A lower bound from overlapping impurity models for a C₁₂H₁₀ hydrocarbon with one square and one heptagon in the Hubbard model

The molecule is C₁₂H₁₀, with the SMILES C=CC1=C2C=CC(=C)C=CC2=C1. Its 12 carbons, numbered in that order, have one π orbital each, and the 13 bonds are 1–2–…–8, 9–10–11–12, 3–12, 4–11 and 7–9. The Hamiltonian is H = −t Σ hᵢⱼ + U Σ nᵢ↑nᵢ↓, where hᵢⱼ = Σσ (c†ᵢσ cⱼσ + h.c.) hops along a bond. Here t = 1 and U = 3, so energies are in units of t.

We bound E₀, the lowest energy of this finite lattice model with 12 π electrons, by writing H as small impurity models plus free electrons.

Bounds are rounded outwards (lower ones down, upper ones up). Gaps and their percentages come from the printed numbers.

The Hückel levels are −2.433, −1.876, −1.351, −1.195, −0.570, 0 (twice), 0.764, 0.899, 1.385, 1.981 and 2.397, so 12 free electrons leave an open shell, with two in the two orbitals at 0. The best determinant found, which breaks spin symmetry with |n↑ − n↓| up to 0.78, gives −7.036 and a Lanczos vector of spin 0 over 853,776 determinants gives E₀ ≤ −8.267. The difference, 1.231, serves as the correlation energy.

Let P be the spin-summed density matrix of free electrons at a temperature τ. For τ = 0.7, the best of seven tried for single atoms, the chemical potential is 0.002 and the occupations, each rounded from its full value, are 1.94, 1.87, 1.75, 1.69, 1.39, 1.00 (×2), 0.50, 0.43, 0.24, 0.11 and 0.06. In P, atom i is tied to just one other orbital, its bath fᵢ ∝ Σ Pᵢⱼcⱼ over j ≠ i. Since 3n↑n↓ = 1.5(n − 1)² + 1.5(n − 1), we take from H, for each atom, the two-orbital piece 1.5(nᵢ − 1)² − vΣσ(c†ᵢσfᵢσ + h.c.) + a(nᵢ − 1) + b(Σσ f†ᵢσfᵢσ − 1), with fᵢ normalized. What remains has no interaction, and the lowest energies of all the parts add up to a lower bound, although the fᵢ overlap. A piece's lowest energy is taken over all electron numbers. Below, fᵢ is row i of 100P, rounded and without its smallest entries; v, a and b are tuned; and the slack is the piece's mean in the trial state less its bound.

atom | fᵢ ∝ | v | a | b | energy ≥ | slack
1 | 56c₂ − 5c₄ − 5c₁₂ | 0.39 | −0.03 | −0.02 | −0.3321 | 0.069
2 | 56c₁ + 46c₃ − 8c₁₁ − 4c₅ | 0.71 | −0.02 | −0.02 | −0.8559 | 0.081
3 | 46c₂ + 43c₁₂ + 38c₄ − 9c₁₀ − 4c₆ | 0.55 | 0.03 | 0.01 | −0.5814 | 0.171
4 | 47c₅ + 38c₃ + 38c₁₁ − 5c₁ − 5c₇ − 4c₉ | 0.55 | −0.04 | −0.07 | −0.5815 | 0.184
5 | 51c₆ + 47c₄ − 9c₁₂ − 6c₈ − 5c₉ − 4c₂ − 4c₁₀ | 0.62 | −0.01 | −0.03 | −0.6993 | 0.096
6 | 51c₅ + 44c₇ − 5c₁₀ − 4c₃ − 4c₁₁ | 0.53 | −0.03 | −0.03 | −0.5485 | 0.137
7 | 50c₈ + 44c₆ + 44c₉ − 5c₄ − 5c₁₁ | 0.78 | −0.05 | −0.06 | −0.9810 | 0.135
8 | 50c₇ − 6c₅ − 6c₁₀ | 0.32 | −0.02 | −0.01 | −0.2360 | 0.085
9 | 51c₁₀ + 44c₇ − 5c₅ − 5c₁₂ − 4c₄ | 0.53 | −0.01 | 0.01 | −0.5486 | 0.129
10 | 51c₉ + 46c₁₁ − 9c₃ − 6c₈ − 5c₆ − 4c₅ | 0.6 | −0.03 | −0.02 | −0.6652 | 0.098
11 | 46c₁₀ + 43c₁₂ + 38c₄ − 8c₂ − 5c₇ − 4c₆ | 0.6 | −0.08 | −0.06 | −0.6652 | 0.179
12 | 43c₃ + 43c₁₁ − 9c₅ − 5c₁ − 5c₉ | 0.42 | 0 | 0.01 | −0.3762 | 0.142

The 12 pieces add up to at least −7.0709. H's one-body matrix less theirs has eigenvalues e = −0.9066, −0.3423, −0.0404, 0.0147, 0.0251, 0.0257, 0.0274, 0.0306, 0.0483, 0.1385, 0.5506 and 1.0084, and the remainder is Σ e(n − 1) over those orbitals. With 12 electrons Σ e(n − 1) is at least −3.028, so E₀ ≥ −3.028 − 7.0709 = −10.0989. The 12 pieces' slacks add up to 1.506, which is 82% of the 1.8319 between this and the upper bound.

With P unrounded, τ sets how far the baths reach. A piece can also be a bond with its baths (orthogonalized to it and each other), any one-body terms and tuned shares of U. Each bound is found and verified in about 0.2 s for atoms and 1.1 s for bonds, and gaps are shares of the correlation energy.

τ | neighbours' share of Σ Pᵢⱼ², i ≠ j | E₀ ≥ from 12 atoms | gap | E₀ ≥ from 13 bonds | gap
0.1 | 89% | −10.426 | 175% | −9.505 | 101%
0.2 | 90% | −10.361 | 170% | −9.447 | 96%
0.3 | 93% | −10.247 | 161% | −9.334 | 87%
0.5 | 96% | −10.104 | 149% | −9.139 | 71%
0.7 | 98% | −10.097 | 149% | −9.036 | 62%
1 | 99% | −10.180 | 155% | −9.006 | 60%
2 | 99.9% | −10.393 | 173% | −9.143 | 71%

Without baths, the bounds and gaps are −14.848 (535%) for atoms, −12.753 (364%) for bonds, −10.757 (202%) for triples and −9.557 (105%) for connected sets of four. At best, −9.006 ≤ E₀ ≤ −8.267. At other U, the best of those temperatures give:

U | best determinant | E₀ ≤ | τ | E₀ ≥ from atoms | gap | τ | E₀ ≥ from bonds | gap
0.5 | −13.4212 | −13.4700 | 0.2 | −13.8730 | 826% | 0.2 | −13.6594 | 388%
1 | −12.003 | −12.196 | 0.2 | −12.955 | 393% | 0.3 | −12.586 | 202%
2 | −9.274 | −9.983 | 0.3 | −11.409 | 201% | 0.7 | −10.648 | 94%
4 | −5.555 | −6.954 | 1 | −8.976 | 145% | 1 | −7.681 | 52%
8 | −2.939 | −4.069 | 2 | −5.855 | 158% | 2 | −4.604 | 47%